Bounds on the hydrogen-migration energies of HSiC⁻

HSiC⁻ lies in the yz plane, with z pointing from Si to C and H on the +y side. The geometries, and the symmetries whose lowest states are wanted, are (each labelled in its own group):
∠HSiC | Si–H | Si–C | state | configuration
50° | 1.64 Å | 1.71 Å | ¹A′ in Cs | 6a′² 7a′² 8a′² 9a′² 2a″²
70° | 1.57 Å | 1.74 Å | ¹A′ in Cs | 6a′² 7a′² 8a′² 9a′² 2a″²
90° | 1.54 Å | 1.75 Å | ¹A′ in Cs | 6a′² 7a′² 8a′² 9a′² 2a″²
180° | 1.52 Å | 1.69 Å | ¹A₁ in C₂v | 5σ² 6σ² 7σ² 2π⁴

At each geometry Ĥ is the Coulomb Hamiltonian of 10 electrons (12 more are frozen) in 9 orbitals: the highest occupied orbitals of restricted Hartree–Fock in aug-cc-pVDZ, and the virtual combinations that complete the STO-3G space by largest overlap. Its rounded integrals define a finite-basis problem, not the continuum one. Bound the energy differences, in mEh, from k Lanczos steps on each Hartree–Fock (HF) determinant. Bounds are rounded outwards. Widths are taken from the printed bounds; other table entries, intermediate steps and diagnostics use unrounded values.

As exceptions, Ritz differences, bounds on differences and percentages based on them come from bounds that are already rounded. The percentage after “at least” is rounded down.

Count each spectrum from its own HF energy (−327.176 Eh at 180°), so that the first Lanczos element is a₁ = 0. Later diagonal elements are a_k, and off-diagonal ones b_k. β is the second level rounded down, proved by an untimed Cholesky factorization of the whole matrix with its lowest state lifted. Percentages are the largest uncertified weights of excitations.
∠HSiC | HF energy | states | second level | β | largest part of b₁² | b₁ | a₂ | b₂
50° | −55.97653 | 2744 | 85% 9a′ → 10a′ | 131 | 11% 9a′ 2a″ → 3a″ 12a′ | 348.23 | 1472.20 | 667.45
70° | −38.86205 | 2744 | 80% 9a′ → 10a′ | 69 | 11% 9a′ 2a″ → 3a″ 12a′ | 323.40 | 1356.76 | 635.77
90° | −36.07174 | 2744 | 67% 9a′ → 10a′ | 41 | 10% 2a″² → 3a″² | 311.06 | 1329.77 | 609.64
180° | 0 | 1436 | 92% 2π → 3π | 145 | 30% 2π² → 3π² | 385.68 | 1424.42 | 746.65

The lowest Ritz value U is an upper bound, and Temple's U − σ²/(β − U) a lower one. Lehmann's, the best from the same moments, is the lowest level after adding the diagonal element that makes β an eigenvalue. Take k = 2. At 50°, U = 1472.20/2 − √(1472.20²/4 + 348.23²) ≈ −78.21, with the residual σ = 667.45×78.21/√(348.23² + 78.21²) = 146.26, so Temple gives −78.21 − 146.26²/209.21 ≈ −180.5. Lehmann's extra element is 131 + 667.45²/(1472.20 − 131 + 348.23²/131) = 327.5, which gives −165.4. At 180°, U = 1424.42/2 − √(1424.42²/4 + 385.68²) ≈ −97.72, with the residual σ = 746.65×97.72/√(385.68² + 97.72²) = 183.38, so Temple gives −97.72 − 183.38²/242.72 ≈ −236.3. Lehmann's extra element is 145 + 746.65²/(1424.42 − 145 + 385.68²/145) = 386.8, which gives −211.4.

To enclose the difference between 180° and 50° (uncertified, 26.46), start from that of the HF energies, add a bound on the first one's correlation energy, and subtract the opposite bound on the second's. The correlation energies shown use Lehmann's bound:
k | ms | correlation, 50° | correlation, 180° | Ritz difference (no bound) | Temple | Lehmann | width/difference
1 | 7 | [−925.7, 0] | [−1025.9, 0] | 56.0 | [−970.0, 981.7] | [−970.0, 981.7] | 74
2 | 13 | [−165.4, −78.2] | [−211.4, −97.7] | 36.5 | [−102.2, 138.8] | [−77.3, 123.7] | 7.6
3 | 20 | [−104.8, −88.2] | [−139.2, −113.9] | 30.28 | [−4.4, 51.6] | [4.9, 46.9] | 1.6
4 | 26 | [−94.8, −90.3] | [−125.9, −117.9] | 28.38 | [15.5, 34.9] | [20.3, 32.9] | 0.48
6 | 39 | [−91.69, −91.19] | [−121.5, −119.9] | 27.27 | [23.66, 28.11] | [25.66, 27.77] | 0.080
8 | 53 | [−91.361, −91.296] | [−120.95, −120.64] | 26.63 | [25.762, 26.744] | [26.322, 26.698] | 0.014
10 | 67 | [−91.321, −91.311] | [−120.852, −120.795] | 26.49 | [26.316, 26.511] | [26.435, 26.503] | 0.0026

Against the uncertified −91.31 and −120.83, the printed upper bounds at k = 4 are off by 1.01 and 2.93, which cancel to 1.92 in their difference. In the enclosure they add, along with Lehmann's 3.49 and 5.07, to 12.5 before its own rounding. The first row to prove that 180° lies above 50° is k = 3. Correlation within this space lowers the difference by at least 52%.

∠HSiC | largest weights (uncertified) | correlation, k = 10 | above 50° | kJ/mol | CCSD(T), kJ/mol
50° | 93% RHF and 1.4% 2a″² → 3a″² | [−91.321, −91.311] | 0 | 0 | 0
70° | 91% RHF and 1.5% 2a″² → 3a″² | [−88.173, −88.076] | [20.252, 20.360] | [53.17, 53.46] | 58.1
90° | 90% RHF and 1.5% 2a″² → 3a″² | [−84.94, −84.69] | [26.275, 26.536] | [68.98, 69.68] | 75
180° | 89% RHF and 4.2% 2π² → 3π² | [−120.852, −120.795] | [26.435, 26.503] | [69.40, 69.59] | 80.2

No other symmetry of the same spin in this space falls below these bounds. So in this model any path from 50° through the 180° geometry climbs at least 69.40 kJ/mol; other paths are not bounded. The last column, uncertified, correlates the valence electrons in all of aug-cc-pVDZ. It puts 180° 15% above the middle of its interval, an effect of the small space that the bounds do not cover.